Klein–Gordon levels of a spinless particle in the sech well, from both sides

In the continuum in three dimensions (ħ = c = 1, unit mass), (E − V)²ψ = (1 − ∇²)ψ with V = −2.2 sech(0.4r). Bound the lowest positive E for ℓ = 2, ℓ = 3 and ℓ = 4. Errors are relative to the binding energy 1 − E.

Bounds are rounded outwards (lower ones down, upper ones up). Errors come from the printed numbers.

In each sector, and for any φ(r), completing a square gives 1 − ∇² ≥ M = 1 + φ′ + (2ℓ + 2)φ/r − φ². A solution needs (E − V)² ≥ M somewhere, and V ≤ 0, so E ≥ inf L with L = V + √M. From above, a trial energy E < 1 is at or above the level once ⟨(E − V)²⟩ ≥ 1 + ⟨p²⟩ in some state, so any reduced radial function u gives E ≤ ⟨V⟩ + √(1 + ⟨p²⟩ − ⟨V²⟩ + ⟨V⟩²). From a simple start, and with coefficients from convex optimization, each step adds the term that does best and can be rounded and proved in interval arithmetic, with near ties going to the shorter formula. A few of the others, picked by rank, are compared with it, using unrounded and uncertified optima. The tables give L at a few radii, the lower bound's error, and the time to round and prove it. Errors are measured from the middle of a validated node count's interval.

Take ℓ = 2.
1. With φ = 0.99, M = 5.94/r + 0.0199 and L ≥ 0.084, tightest at r ≈ 2.0.
2. Adding r e^(−0.2r) removes 85% of the error. That gain would be 99% as large with r/(25 + r²) and 20% with r/(1 + r). With φ = 0.2 + 0.68r e^(−0.2r), M = 1.2/r + 0.96 + 4.76e^(−0.2r) − 0.408r e^(−0.2r) − 0.4624r²e^(−0.4r) and L ≥ 0.191, tightest at r ≈ 2.0 and 6.2.
3. Adding 1/(5 + r) removes 73% of the error. That gain would be 99% as large with e^(−0.1r) and 17% with e^(−r). With φ = −0.97 + 1.038r e^(−0.2r) + 4.86/(5 + r), M = −5.82/r + 0.0591 + 7.266e^(−0.2r) + 1.80612r e^(−0.2r) + 29.16/(r(5 + r)) + 9.4284/(5 + r) − 1.077444r²e^(−0.4r) − 10.08936r e^(−0.2r)/(5 + r) − 28.4796/(5 + r)² and L ≥ 0.2045, tightest at r ≈ 2.1.
A node count gives 0.209599 < E < 0.209600.
step | L(1) | L(1.7) | L(2.4) | L(3.3) | L(5) | error | time
1 | 0.406 | 0.101 | 0.110 | 0.252 | 0.514 | 16% | 30 ms
2 | 0.292 | 0.197 | 0.198 | 0.223 | 0.213 | 2.4% | 60 ms
3 | 0.2471 | 0.2076 | 0.2062 | 0.2109 | 0.2091 | 0.65% | 0.2 s
u = r³ e^(−1.2r) has ⟨p²⟩ = 1.44, ⟨V⟩ ≈ −1.2868 and ⟨V²⟩ ≈ 1.8151, so the root is about 1.5102 and E ≤ 0.224 (1.8%). u = r³ e^(−1.59√(r² + 4)) has ⟨p²⟩ ≈ 1.553489, ⟨V⟩ ≈ −1.350679 and ⟨V²⟩ ≈ 1.942676, so the root is about 1.560496 and E ≤ 0.20982 (0.028%). The Schrödinger level, near 0.3845 with its rest mass, is too high by about 22%.

Take ℓ = 3.
1. With φ = 0.94, M = 7.52/r + 0.1164 and L ≥ 0.321, tightest at r ≈ 2.1.
2. Adding r e^(−0.2r) removes 91% of the error. That gain would be 99.8% as large with r/(25 + r²). With φ = 0.3 + 0.64r e^(−0.2r), M = 2.4/r + 0.91 + 5.76e^(−0.2r) − 0.512r e^(−0.2r) − 0.4096r²e^(−0.4r) and L ≥ 0.482, tightest at r ≈ 2.3.
3. Adding e^(−0.2r) removes 79% of the error. That gain would be about as large with r e^(−0.1r). With φ = −0.7 + 1.027r e^(−0.2r) + 0.7e^(−0.2r), M = −5.6/r + 0.51 + 5.6e^(−0.2r)/r + 10.083e^(−0.2r) + 1.2324r e^(−0.2r) − 0.49e^(−0.4r) − 1.4378r e^(−0.4r) − 1.054729r²e^(−0.4r) and L ≥ 0.4939, tightest at r ≈ 2.5 and 4.4.
A node count gives 0.497143 < E < 0.497144.
step | L(1) | L(2.1) | L(2.9) | L(4) | L(6) | error | time
1 | 0.728 | 0.322 | 0.390 | 0.559 | 0.774 | 35% | 30 ms
2 | 0.673 | 0.485 | 0.491 | 0.508 | 0.488 | 3.0% | 0.2 s
3 | 0.5650 | 0.4960 | 0.4949 | 0.4946 | 0.5262 | 0.65% | 0.2 s
u = r⁴ e^(−1.3r) has ⟨p²⟩ = 1.69, ⟨V⟩ ≈ −1.09025 and ⟨V²⟩ ≈ 1.33472, so the root is about 1.59497 and E ≤ 0.5048 (1.5%). u = r⁴ e^(−1.63√(r² + 4)) has ⟨p²⟩ ≈ 1.8423225, ⟨V⟩ ≈ −1.1537458 and ⟨V²⟩ ≈ 1.4473667, so the root is about 1.6510861 and E ≤ 0.49735 (0.041%).

Take ℓ = 4.
1. With φ = 0.87, M = 8.7/r + 0.2431 and L ≥ 0.491, tightest at r ≈ 2.2 and ∞.
2. Adding r e^(−0.2r) removes 93% of the error. That gain would be 98% as large with r/(25 + r²). With φ = 0.4 + 0.574r e^(−0.2r), M = 4/r + 0.84 + 6.314e^(−0.2r) − 0.574r e^(−0.2r) − 0.329476r²e^(−0.4r) and L ≥ 0.728, tightest at r ≈ 2.5 and 7.6.
3. Adding r/(100 + r²) removes 83% of the error. That gain would be 98% as large with r e^(−0.1r). The constant drops out. With φ = r e^(−0.2r) − 10.07r/(100 + r²), M = 1 + 11e^(−0.2r) − 0.2r e^(−0.2r) − r²e^(−0.4r) − 110.77/(100 + r²) + 20.14r²e^(−0.2r)/(100 + r²) − 81.2649r²/(100 + r²)² and L ≥ 0.7419, tightest at r ≈ 2.7 and 4.7.
A node count gives 0.744765 < E < 0.744766.
step | L(2) | L(2.6) | L(3.5) | L(4.7) | L(7) | error | time
1 | 0.498 | 0.512 | 0.629 | 0.791 | 0.952 | 99% | 30 ms
2 | 0.745 | 0.729 | 0.745 | 0.756 | 0.731 | 6.6% | 50 ms
3 | 0.7493 | 0.7420 | 0.7434 | 0.7420 | 0.7813 | 1.1% | 90 ms
u = r⁵ e^(−1.4r) has ⟨p²⟩ = 1.96, ⟨V⟩ ≈ −0.93579 and ⟨V²⟩ ≈ 1.00207, so the root is about 1.68334 and E ≤ 0.7476 (1.1%). u = r^5.98 e^(−1.68r) has ⟨p²⟩ ≈ 1.9800483, ⟨V⟩ ≈ −0.9490358 and ⟨V²⟩ ≈ 1.0101798, so the root is about 1.6942661 and E ≤ 0.74524 (0.19%).

Without the node counts, the best bounds above put the steps from one of these levels to the next between 0.2840 and 0.2929, and between 0.2445 and 0.2514.